A trapped particle with a non-parabolic dispersion

(a) A particle in three dimensions has the energy K + r², with ħ = 1 and K = p²/4 − 10/(1 + p²) − 2/(1 + p²)², where p is the size of its momentum. Enclose its lowest level with angular momentum ℓ = 1, written E₀.
(b) As in (a), with K = 4p² − 10/(1 + p²) − 2/(1 + p²)².

Bounds are rounded outwards (lower ones down, upper ones up). Gaps and percentages come from the rounded numbers as printed.

(a) In momentum space the trap acts as the kinetic energy and K as the potential. Renaming p as r gives H = −∇² + V. Here V = r²/4 − 10/(1 + r²) − 2/(1 + r²)². Writing ψ = rYf(r), with Y a spherical harmonic, makes f a radial function in 5 dimensions, with ∇²f = f″ + 4f′/r and weight r⁴. Put y = 1/(1 + r²) ∈ (0, 1], so that y′ = −2ry², r² = 1/y − 1 and V = 1/(4y) − 1/4 − 10y − 2y².

For real W(r), integrating ‖f′ + Wf‖² by parts gives H = A†A + U, with A = d/dr + W and U = V + div W − W², where div W = W′ + 4W/r. As A†A ≥ 0, E₀ ≥ inf U, and a number lies under U if the difference can be written with no negative term.

With W = ary, U = 1/(4y) − 1/4 + (−a² + 3a − 10)y + (a² + 2a − 2)y², and inf U is largest near a = 3.24. For W = 3ry,
  div W = 9y + 6y² and W² = 9y − 9y²
  U = 1/(4y) − 1/4 − 10y + 13y²
  y(U + 79/50) = 1/4 + 133y/100 − 10y² + 13y³ = (y − 9/20)²(43/400 + 13y) + (637/400)(y − 53/140)² ≥ 0
so E₀ ≥ −79/50 = −1.58.

With W = r(a + by), U = (1/4 − a²)/y + a² − 2ab + 5a − 1/4 + (2ab − b² + 3b − 10)y + (b² + 2b − 2)y², and inf U is largest near a = 0.500 and b = 2.18. For W = r(1/2 + 9y/4),
  div W = 5/2 + 27y/4 + 9y²/2 and W² = 1/(4y) + 2 + 45y/16 − 81y²/16
  U = 1/4 − 97y/16 + 121y²/16
  U + 49/50 = 123/100 − 97y/16 + 121y²/16 = (121/16)(y − 2/5)² + (1/50 − y/80) ≥ 0
so E₀ ≥ −49/50 = −0.98.

With W = r(a + by + ky²), U = (1/4 − a²)/y + a² − 2ab + 5a − 1/4 + (2ab − 2ak − b² + 3b − 10)y + (2ak + b² − 2bk + 2b + k − 2)y² + (2bk − k² + 4k)y³ + k²y⁴, and inf U is largest near a = 0.500, b = 2.47 and k = −0.736. For W = r(1/2 + 29y/12 − 2y²/3),
  div W = 5/2 + 29y/4 + 25y²/6 − 8y³/3 and W² = 1/(4y) + 13/6 + 397y/144 − 403y²/48 + 11y³/3 − 4y⁴/9
  U = 1/12 − 793y/144 + 169y²/16 − 19y³/3 + 4y⁴/9
  U + 5/6 = (y − 2/5)²[(1 − y)(83/15 − 4y/9) + 211/1200] + 2/625 + 101y/6000 ≥ 0
so E₀ ≥ −5/6 > −0.84.

Upper bound. The mean energy of any trial state is at least E₀. The state f = y^a has ⟨yⁿ⁺¹⟩/⟨yⁿ⟩ = (4a + 2n − 5)/(2(2a + n)), and kinetic energy 5a(4a − 5)/(2(2a + 1)). So ⟨H⟩ = 5a(4a − 5)/(2(2a + 1)) + (2a − 1)/(2(4a − 7)) − 1/4 − 5(4a − 5)/(2a) − (4a − 5)(4a − 3)/(4a(2a + 1)), which has a minimum near a = 2.22, and a = 7/3 gives E₀ ≤ 455/102 + 11/14 − 1/4 − 65/14 − 247/476 = −59/357 < −0.16.

A more flexible state does better. Take f = (1 − 2y/3)φ with φ = y^(5/2), so that f′/φ = r(14y²/3 − 5y). Averaging over the normalized φ², ⟨yⁿ⁺¹⟩/⟨yⁿ⟩ = (2n + 5)/(2(n + 5)), so ⟨1/y⟩ = 8/3, ⟨y⟩ = 1/2, ⟨y²⟩ = 7/24, ⟨y³⟩ = 3/16 and ⟨y⁴⟩ = 33/256. Then
  norm = ⟨1 − 4y/3 + 4y²/9⟩ = 1 − 2/3 + 7/54 = 25/54
  kinetic = ⟨25y − 215y²/3 + 616y³/9 − 196y⁴/9⟩ = 25/2 − 1505/72 + 77/6 − 539/192 = 935/576
  potential = ⟨1/(4y) − 7/12 − 86y/9 + 101y²/9 − 16y³/9 − 8y⁴/9⟩ = 2/3 − 7/12 − 43/9 + 707/216 − 1/3 − 11/96 = −1615/864
and E₀ ≤ (935/576 − 1615/864)/(25/54) = −17/32 < −0.53.

So −0.84 ≤ E₀ ≤ −0.53, a gap of 2.7% of the height above the bottom of the well (11.3). Numerically (uncertified) E₀ ≈ −0.732. On the same scale the lower bounds −1.58, −0.98 and −0.84 miss it by 7.5%, 2.2% and 0.96%, and the upper bounds −0.16 and −0.53 by 5.1% and 1.8%.

(b) Here V = 4r² − 10/(1 + r²) − 2/(1 + r²)². Put y = 1/(1 + r²) ∈ (0, 1], so that y′ = −2ry², r² = 1/y − 1 and V = 4/y − 4 − 10y − 2y².

With W = ary, U = 4/y − 4 + (−a² + 3a − 10)y + (a² + 2a − 2)y², and inf U is largest near a = 4.53. For W = 5ry,
  div W = 15y + 10y² and W² = 25y − 25y²
  U = 4/y − 4 − 20y + 33y²
  y(U − 13/6) = 4 − 37y/6 − 20y² + 33y³ = 33y(y − 1/2)² + 13(y − 173/312)² + 23/7488 ≥ 0
so E₀ ≥ 13/6 > 2.166.

With W = r(a + by), U = (4 − a²)/y + a² − 2ab + 5a − 4 + (2ab − b² + 3b − 10)y + (b² + 2b − 2)y², and inf U is largest near a = 2.00 and b = 1.30. For W = r(2 + 13y/10),
  div W = 10 + 39y/10 + 13y²/5 and W² = 4/y + 6/5 − 351y/100 − 169y²/100
  U = 24/5 − 259y/100 + 229y²/100
  U − 1627/400 = 293/400 − 259y/100 + 229y²/100 = (229/100)(y − 259/458)² + 1/5725 ≥ 0
so E₀ ≥ 1627/400 > 4.067.

Upper bound. The state f = y^a has ⟨yⁿ⁺¹⟩/⟨yⁿ⟩ = (4a + 2n − 5)/(2(2a + n)), and kinetic energy 5a(4a − 5)/(2(2a + 1)). So ⟨H⟩ = 5a(4a − 5)/(2(2a + 1)) + 8(2a − 1)/(4a − 7) − 4 − 5(4a − 5)/(2a) − (4a − 5)(4a − 3)/(4a(2a + 1)), which has a minimum near a = 3.04, and a = 3 gives E₀ ≤ 15/2 + 8 − 4 − 35/6 − 3/4 = 59/12 < 4.917.

A more flexible state does better. Take f = (1 − 3y/4)φ with φ = y^(15/4), so that f′/φ = r(57y²/8 − 15y/2). Averaging over the normalized φ², ⟨yⁿ⁺¹⟩/⟨yⁿ⟩ = 2(n + 5)/(2n + 15), so ⟨1/y⟩ = 13/8, ⟨y⟩ = 2/3, ⟨y²⟩ = 8/17, ⟨y³⟩ = 112/323 and ⟨y⁴⟩ = 256/969. Then
  norm = ⟨1 − 3y/2 + 9y²/16⟩ = 1 − 1 + 9/34 = 9/34
  kinetic = ⟨225y/4 − 1305y²/8 + 10089y³/64 − 3249y⁴/64⟩ = 75/2 − 1305/17 + 3717/68 − 228/17 = 135/68
  potential = ⟨4/y − 10 − 7y/4 + 43y²/4 − 21y³/8 − 9y⁴/8⟩ = 13/2 − 10 − 7/6 + 86/17 − 294/323 − 96/323 = −790/969
and E₀ ≤ (135/68 − 790/969)/(9/34) = 4535/1026 < 4.421.

So 4.067 ≤ E₀ ≤ 4.421, a gap of 2.2% of the height above the bottom of the well (16.1). Numerically (uncertified) E₀ ≈ 4.1246. On the same scale the lower bounds 2.166 and 4.067 miss it by 12% and 0.36%, and the upper bounds 4.917 and 4.421 by 4.9% and 1.8%.